Is there a gap in a qutrit chain with the moves 01 ↔ 10 and 12 ↔ 21?

Each site of an infinite chain has the states |0⟩, |1⟩, |2⟩, and H = Σhᵢ, where hᵢ acts on 2 consecutive sites as P₁ + P₂ + 2P₃, with orthogonal projectors on
P₁: 3|01⟩ − |10⟩
P₂: 2|12⟩ − 3|21⟩
P₃: the span of |02⟩, |20⟩, |22⟩
Bound Δ, the infimum of the positive spectrum over all finite defects and domain walls between zero-energy states.

All bounds are rounded outwards (lower ones down, upper ones up). The percentage after “at least” comes from the printed bounds, and is rounded down.

The moves conserve the counts N(1) and N(2). Up to period 3, the repeating patterns on which no term acts are 0 and 1.

Upper bounds. H maps a finite defect in such patterns only to other shapes and positions of it, and any positive level among these is at least Δ (z is the Bloch phase per step, tried at ±1). A search of hundreds of defects for low levels gave these examples:
- …000 1 000… only hops, in steps of 1. On it 10H = 10 − 3z − 3z⁻¹. At z = 1 this is 2/5.
- …111 2 111… only hops, in steps of 1. On it 13H = 13 − 6z − 6z⁻¹. At z = 1 this is 1/13.

On 3 sites, h₁+h₂ splits the strings on which it acts into connected classes:
001 010 100 (and 1 more with this spectrum): [[9,−3,0], [−3,10,−3], [0,−3,1]]/10, eigenvalues 0, 7/10, 13/10
002 (and 1 more with this spectrum): 2
012 021 102: [[157,−60,−39], [−60,350,0], [−39,0,273]]/130, characteristic polynomial (x − 1)(65x² − 325x + 399), eigenvalues 1, 2.17, 2.83
020 (and 4 more with this spectrum): 4
112 121 211: [[4,−6,0], [−6,13,−6], [0,−6,9]]/13, eigenvalues 0, 7/13, 19/13
120 201 210: [[300,0,−60], [0,377,−39], [−60,−39,103]]/130, characteristic polynomial 130x³ − 780x² + 1367x − 582, eigenvalues 0.626, 2.42, 2.95
122 212 221: [[30,−6,0], [−6,13,−6], [0,−6,35]]/13, characteristic polynomial 169x³ − 1014x² + 1823x − 870, eigenvalues 0.753, 2.41, 2.84

Lower bounds. Let εₘ be the least nonzero level of m consecutive terms with open ends. Terms more than 1 apart commute, so their products are ≥ 0, and ‖h‖ ≤ 2. Squaring the block and adding its translates, as Knabe did, then gives Δ ≥ (mεₘ − 2)/(m − 1), which no length below makes positive. A semidefinite program also finds a γ for which H² − γH splits into positive m-term pieces and positive distant products, so Δ ≥ γ.
m | largest matrix | εₘ ≥ | in the class of | unknowns in the program | γ | seconds
2 | 3 | 7/13 | 112 | 5 | 0.0769230 | 0.07
3 | 6 | 0.3472 | 1112 | – | not run | 0.02
4 | 10 | 0.2422 | 11120 | – | not run | 0.05
5 | 20 | 0.1888 | 111120 | – | not run | 0.1
6 | 35 | 0.1583 | 1111120 | – | not run | 0.3
7 | 70 | 0.1390 | 11111120 | – | not run | 0.7

A short certificate, checked exactly, is M = {h₁,h₂} + ΣᵢΣ_P aᵢ(P) g(P) Pᵢ ≥ 0, where h = Σg(P) P:
projector | g | a₁, a₂ | g − Σa
P₁ | 1 | 1/2, 11/26 | 1/13
P₂ | 1 | 6/13, 6/13 | 1/13
P₃ | 2 | 1/2, 37/26 | 1/13
The anticommutators have total weight 1 at distance 1, as in H², and farther terms commute and have products ≥ 0. So the translates of M add up to at most H² − (1/13)H, and Δ ≥ 1/13. On each class of connected states on which a term acts, M is
001 010 100 (and 1 more with this spectrum): [[495,−516,117], [−516,874,−234], [117,−234,65]]/1300, characteristic polynomial x(65000x² − 71700x + 7189), eigenvalues 0, 0.112, 0.992
002: 37/13
012 021 102: [[3873,−5244,−2847], [−5244,13820,468], [−2847,468,11141]]/3380, eigenvalues 0.303, 3.33, 4.90
020 (and 4 more with this spectrum): 154/13
112 121 211: [[24,−60,36], [−60,150,−90], [36,−90,54]]/169, eigenvalues 0 (×2), 228/169
120 201 210: [[14260,468,−3996], [468,16835,−3159], [−3996,−3159,1691]]/3380, eigenvalues 0.00698, 4.37, 5.33
122 212 221: [[713,−216,36], [−216,150,−246], [36,−246,691]]/169, eigenvalues 0.0216, 3.95, 5.23
200: 1

The certificate meets the last defect's level, so Δ = 1/13 exactly. The level ε₇ exceeds Δ by at least 80%.